The order of the low levels of two electrons on six charges 2/3 (triangular prism, R = 2.5 bohr)

Two electrons move in the continuum around fixed point charges: a right triangular prism with every edge R has X(1), X(2) and X(3) at its base, and X(4), X(5) and X(6) above them in that order, where R = 2.5. In atomic units Ĥ = h₁ + h₂ + 1/r₁₂, with h = −∇²/2 − (2/3)/r_X(1) − (2/3)/r_X(2) − (2/3)/r_X(3) − (2/3)/r_X(4) − (2/3)/r_X(5) − (2/3)/r_X(6). Energies omit the Coulomb energy among the centres, 9·(4/9)/2.5 + 6·(4/9)/3.536 ≈ 2.354. The point group is D3h, with X(1) at (1.44, 0, −1.25) and the others placed by symmetry. Levels are numbered 1¹A₁′, 2¹A₁′, … in each sector. How much of their order can be proved?

Bounds are rounded outwards (lower ones down, upper ones up). Gaps come from the printed numbers.

The states of h below −0.36 are counted by the eigenvalues above 1 of its Birman–Schwinger kernel. Expanding that in 1710 Sturmians, with a bound on the rest, shows that eigenvalue number 30 is at most 0.956, so there are only 29: 6×a₁′ + 4×a₂″ + 6×e′ + 3×e″ + a₂′. Gaussian orbitals |i⟩ approximate those, and 2×a₁′ + e″ + e′ more allow for correlation. Bounds on their residuals prove h ≥ Σ eᵢ|i⟩⟨i| − 0.36(1 − P), where P projects on all 35. These are the main ones used below, with their radius about the centre of charge and their e:

orbital | √⟨r²⟩ | e
1a₁′ | 1.90 | −1.6435
1a₂″ | 2.39 | −1.2863
1e′ | 2.46 | −1.2131
1e″ | 3.00 | −0.8864
2a₁′ | 3.7 | −0.8314
3a₁′ | 3.5 | −0.7706
2e′ | 3.5 | −0.7586

Without repulsion a configuration has its bare energy, the sum of its e. A state with an electron outside P is only known to lie above −1.6435 − 0.36 = −2.0035, a ceiling on every bound from these orbitals. Bazley's projection restores part of the repulsion: by Cauchy–Schwarz, 1/r₁₂ is at least the operator that is (Q r₁₂ Q)⁻¹ on a set Q of configurations and 0 elsewhere, so that replacement lowers every level. Here Q holds all 1225 products, and the true Ĥ in the same space gives upper bounds (27 s). Each gap is relative to the level's distance below the one-electron ion at −1.643.

level | leading configuration (uncertified) | its bare energy | lower | upper | gap
1¹A₁′ | (1a₁′)² 94% | −1.6435 − 1.6435 = −3.2870 | −2.848 | −2.834 | 1.2%
1³A₂″ | 1a₁′ 1a₂″ 98% | −1.6435 − 1.2863 = −2.9298 | −2.609 | −2.602 | 0.73%
1³E′ | 1a₁′ 1e′ 97% | −1.6435 − 1.2131 = −2.8566 | −2.533 | −2.525 | 0.91%
1¹A₂″ | 1a₁′ 1a₂″ 91% | −1.6435 − 1.2863 = −2.9298 | −2.476 | −2.448 | 3.5%
1¹E′ | 1a₁′ 1e′ 90% | −1.6435 − 1.2131 = −2.8566 | −2.430 | −2.408 | 2.9%
1¹E″ | 1a₁′ 1e″ 59% | −1.6435 − 0.8864 = −2.5299 | −2.257 | −2.251 | 0.99%
2¹A₁′ | (1a₂″)² 65% | −1.2863 − 1.2863 = −2.5726 | −2.235 | −2.224 | 1.9%
1³E″ | 1a₁′ 1e″ 92% | −1.6435 − 0.8864 = −2.5299 | −2.220 | −2.208 | 2.1%
1³A₁′ | 1a₁′ 2a₁′ 93% | −1.6435 − 0.8314 = −2.4749 | −2.207 | −2.201 | 1.1%
2³E″ | 1a₂″ 1e′ 94% | −1.2863 − 1.2131 = −2.4994 | −2.174 | −2.163 | 2.1%
3¹A₁′ | 1a₁′ 2a₁′ 77% | −1.6435 − 0.8314 = −2.4749 | −2.168 | −2.153 | 2.9%
2¹E′ | 1a₁′ 2e′ 59% | −1.6435 − 0.7586 = −2.4021 | −2.153 | −2.147 | 1.2%
2³A₁′ | 1a₁′ 3a₁′ 92% | −1.6435 − 0.7706 = −2.4141 | −2.134 | −2.126 | 1.7%
2³E′ | 1a₁′ 2e′ 92% | −1.6435 − 0.7586 = −2.4021 | −2.123 | −2.115 | 1.7%
1³A₂′ | (1e′)² 97% | −1.2131 − 1.2131 = −2.4262 | −2.115 | −2.105 | 2.2%

The same calculation puts every other level at −2.099 or above, so exactly 4·1 + 3·2 + 4·3 + 4·6 = 46 states lie lower, counting each level's spin and spatial degeneracy. The proved order is 1¹A₁′ < 1³A₂″ < 1³E′ < 1¹A₂″ < 1¹E′ < 1¹E″ < 2¹A₁′ < 1³E″ < 1³A₁′ < {2³E″, 3¹A₁′, 2¹E′} < 2³A₁′ < {2³E′, 1³A₂′}, with chains of overlapping enclosures in braces. Within braces, 2³E″ lies below 2¹E′. Repulsion puts 1³E′ below 1¹A₂″, although 1a₁′ 1e′ starts 0.0732 above 1a₁′ 1a₂″.

Separate Temple–Lehmann bounds with correlated Gaussians narrow 1¹A₁′ to [−2.8374395, −2.8374216], 1³A₂″ to [−2.6039330, −2.6039078] and 1³E′ to [−2.527306, −2.527144].

Where one configuration makes up at least half of both a triplet and a singlet of the same symmetry, the best of these enclosures test Hund's rule. The means are those of the pure configuration in each spin:

configuration | levels | ⟨r₁₂⟩ | ⟨1/r₁₂⟩ | singlet − triplet | lower level
1a₁′ 1a₂″ | 1³A₂″, 1¹A₂″ | 3.31, 2.36 | 0.341, 0.547 | [0.1279078, 0.1559330] | triplet
1a₁′ 1e′ | 1³E′, 1¹E′ | 3.27, 2.50 | 0.346, 0.517 | [0.097144, 0.119306] | triplet
1a₁′ 1e″ | 1³E″, 1¹E″ | 3.35, 3.26 | 0.342, 0.405 | [−0.049, −0.031] | singlet
1a₁′ 2a₁′ | 1³A₁′, 3¹A₁′ | 3.89, 3.74 | 0.298, 0.380 | [0.033, 0.054] | triplet
1a₁′ 2e′ | 2³E′, 2¹E′ | 3.73, 3.66 | 0.310, 0.344 | [−0.038, −0.024] | singlet